Testing a local energy with a kink for a quadratic-plus-cubic potential on the line

A particle on the line has H = −d²/dx² + V with V = 9|x|³ + 4x² (ħ²/2m = 1). E₀ is its lowest energy. It is claimed that ξ = exp(|x|/2 − 2x²) has Hξ/ξ ≥ C = 15/4 for x ≠ 0, and hence that E₀ ≥ C. Check the argument and its conclusion.

Bounds are rounded outwards (lower ones down, upper ones up). Gaps and percentages come from the rounded numbers as printed.

The ground state has no node, so work among even states. By symmetry all formulas are written for x > 0.

With W = −ξ′/ξ = 4x − 1/2 and U = V + W′ − W²,
  W′ = 4 and W² = 16x² − 4x + 1/4
  U = 9x³ − 12x² + 4x + 15/4
  U − 15/4 = 9x³ − 12x² + 4x = 9x(x − 2/3)² ≥ 0
so the premise is right. But W jumps from 1/2 to −1/2 at the origin, which adds −δ(x) to U. The argument proves only H + δ(x) ≥ 15/4.

The state ψ = e^(−a²x²/2) has ⟨xⁿ⁺²⟩/⟨xⁿ⟩ = (n + 1)/(2a²) and ⟨x⟩ = 1/(√π·a), and kinetic energy a²/2. So ⟨H⟩ = a²/2 + 9/(√π·a³) + 2/a², which has a minimum near a = 1.87, and a = 9/5 gives E₀ ≤ 81/50 + 125/(81√π) + 50/81 < 3.108. That is less than C, so the conclusion is false.

A valid lower bound. For real W(x), integrating ‖ψ′ + Wψ‖² by parts gives H = A†A + U, with A = d/dx + W and U = V + W′ − W² (W(0) = 0 leaves no boundary term). As A†A ≥ 0, E₀ ≥ inf U, and a number lies under U if the difference can be written with no negative term. With W = ax, U = 9x³ + (4 − a²)x² + a, and inf U is largest near a = 3.07. For W = 3x,
  W′ = 3 and W² = 9x²
  U = 9x³ − 5x² + 3
  U − 11/4 = 9x³ − 5x² + 1/4 = 9x(x − 1/3)² + (x − 1/2)² ≥ 0
so E₀ ≥ 11/4 = 2.75.

So 2.750 ≤ E₀ ≤ 3.108, a gap of 12% of the zero-point energy. Numerically (uncertified) E₀ ≈ 3.0894. On the same scale the lower bound misses it by 11%, and the upper by 0.60%. C = 3.75 lies above the numerical E₀ by 21% of that scale.